Sturmian bounds for H₆⁵⁺ as a piece of the diamond lattice

Nuclei 1–6, each of charge 1, are fixed at (0,3,1), (1,0,2), (1,2,0), (2,1,1), (3,2,2) and (4,3,1), in units of 2.5/√3. An electron in ℝ³, at distances r₁, …, r₆ from them, has H = −½Δ − 1/r₁ − … − 1/r₆ in atomic units. We enclose its ground energy E.

Bounds are rounded outwards (lower ones down, upper ones up), and the ratios Mv/v up for E's lower bound and down for its upper one. Gaps and percentages of −E come from the printed bounds.

The point group is C₁, and no two sites are equivalent. The table gives the distances Rᵢⱼ, the potential of the other charges Zⱼ, and ⟨H⟩ (rounded up) in each nucleus's own 1s orbital. Distances, overlaps and matrices are shown rounded, but used unrounded.
site | to 1 | to 2 | to 3 | to 4 | to 5 | to 6 | Σ Zⱼ/Rᵢⱼ | 1s energy
1 | 0 | 4.79 | 2.5 | 4.08 | 4.79 | 5.77 | 1.24 | −1.72
2 | 4.79 | 0 | 4.08 | 2.5 | 4.08 | 6.29 | 1.26 | −1.74
3 | 2.5 | 4.08 | 0 | 2.5 | 4.08 | 4.79 | 1.50 | −1.97
4 | 4.08 | 2.5 | 2.5 | 0 | 2.5 | 4.08 | 1.69 | −2.16
5 | 4.79 | 4.08 | 4.08 | 2.5 | 0 | 2.5 | 1.50 | −1.97
6 | 5.77 | 6.29 | 4.79 | 4.08 | 2.5 | 0 | 1.19 | −1.67
Site 4 gives E ≤ −2.16, and merging all 6 units of charge gives E ≥ −18.

In the inner product of −½Δ + k²/2, k/rᵢ = Σₙ Pᵢₙ/n, where Pᵢₙ projects on the n² Sturmians of shell n about site i (hydrogen orbitals, all with exponent k). So H ≥ −k²/2 exactly when K = Σ ZᵢPᵢₙ/n is at most k (Birman–Schwinger). Past shell N, replacing 1/n by 1/(N+1) raises K and gives a lower bound on E, while replacing it by 0 gives an upper bound. As Σₙ Pᵢₙ = 1, either leaves a finite matrix.

For N = 1, K ≤ 3 + ½Σ ZᵢPᵢ₁, and that sum's nonzero eigenvalues are those of Mᵢⱼ = S(Rᵢⱼ)Zⱼ, with the overlap S(R) = (1+kR)e^(−kR). For a positive v, the top one lies between the least and greatest (Mv)ᵢ/vᵢ (Collatz–Wielandt). At k = 3.55, S(2.5) = 0.0014 and the rest are under 0.0005. With v = 1 the greatest ratio is 1.005. So K ≤ 3 + 1.005/2 ≤ 3.55, and E ≥ −6.30125.
For the upper bound, K ≥ Σ ZᵢPᵢ₁. At k = 1.32, S(2.5) = 0.159, S(4.08) = 0.029, S(4.79) = 0.013, S(5.77) = 0.0042 and S(6.29) = 0.0023. Here are M and a v:
M | 1 | 2 | 3 | 4 | 5 | 6 | v | Mv/v
1 | 1 | 0.013 | 0.159 | 0.029 | 0.013 | 0.004 | 2 | 1.333
2 | 0.013 | 1 | 0.029 | 0.159 | 0.029 | 0.002 | 2 | 1.420
3 | 0.159 | 0.029 | 1 | 0.159 | 0.029 | 0.013 | 3 | 1.374
4 | 0.029 | 0.159 | 0.159 | 1 | 0.159 | 0.029 | 4 | 1.346
5 | 0.013 | 0.029 | 0.029 | 0.159 | 1 | 0.159 | 3 | 1.374
6 | 0.004 | 0.002 | 0.013 | 0.029 | 0.159 | 1 | 2 | 1.322
So K reaches 1.322 ≥ 1.32, and E ≤ −0.8712.

More shells, with k tuned, give these bounds in interval arithmetic.
N | functions | tail 6/(N+1) | lower | upper | gap/(−E) | time
1 | 6 | 3 | −6.14 | −0.90 | 233% | 20 ms
2 | 30 | 2 | −3.60 | −1.25 | 104% | 20 ms
3 | 84 | 3/2 | −2.70 | −1.62 | 48% | 30 ms
4 | 180 | 6/5 | −2.42 | −1.92 | 22% | 50 ms
6 | 546 | 6/7 | −2.296 | −2.205 | 4.0% | 0.2 s
8 | 1224 | 2/3 | −2.278 | −2.246 | 1.4% | 1.2 s
9 | 1710 | 3/5 | −2.275 | −2.252 | 1.0% | 2.5 s
From N = 6 to 9 the gap falls like N^−3.4. The upper bound passes site 4's −2.16 by N = 6. An uncertified Ritz calculation in 294 Gaussians gives −2.266.

A cut only misprices the weight beyond it. Here, uncertified, are the N = 9 trial state's weights ⟨Pᵢₙ⟩ in percent, the Gaussians' ⟨1/rᵢ⟩ = −∂E/∂Zᵢ, and the same derivative of the N = 2 lower bound.
site | n=1 | 2 | 3 | 4 | 5 | 6 | 7 | n>7 | ⟨1/rᵢ⟩ | at N=2
1 | 1.0 | 3.4 | 10.8 | 22.4 | 27.9 | 20.3 | 7.3 | 6.9 | 0.289 | 0.952
2 | 2.6 | 8.3 | 22.5 | 33.3 | 22.0 | 5.8 | 1.8 | 3.7 | 0.369 | 1.04
3 | 10.8 | 17.5 | 26.3 | 26.5 | 12.7 | 2.6 | 1.2 | 2.4 | 0.499 | 1.21
4 | 41.5 | 32.8 | 15.9 | 6.4 | 2.1 | 0.4 | 0.2 | 0.7 | 0.864 | 1.58
5 | 10.0 | 16.4 | 25.8 | 27.4 | 13.7 | 2.9 | 1.3 | 2.5 | 0.484 | 1.21
6 | 0.6 | 2.3 | 8.4 | 19.2 | 27.1 | 23.5 | 11.0 | 7.9 | 0.270 | 0.950
So ⟨−½Δ⟩ ≈ −2.266 + 0.289 + 0.369 + 0.499 + 0.864 + 0.484 + 0.270 ≈ 0.51. Cutting only some sites from 6 shells to 2 drops the lower bound from −2.296 to −2.507 for {6} (9.4% of −E), −2.497 for {1} (8.9%), −2.438 for {2} (6.3%), −2.411 for {5} (5.1%), −2.407 for {3} (4.9%) and −2.330 for {4} (1.5%).

Multiplying every length by t, at N = 6, with the nuclear repulsion U ≥ 4.183/t:
t | E | gap/(−E) | E + U at least
0.25 | [−6.281, −6.263] | 0.29% | 10.4
0.5 | [−3.864, −3.833] | 0.81% | 4.50
0.75 | [−2.849, −2.799] | 1.8% | 2.72
1 | [−2.296, −2.205] | 4.1% | 1.88
1.25 | [−1.96, −1.80] | 8.9% | 1.38
1.5 | [−1.76, −1.51] | 17% | 1.02
2 | [−1.56, −1.14] | 37% | 0.531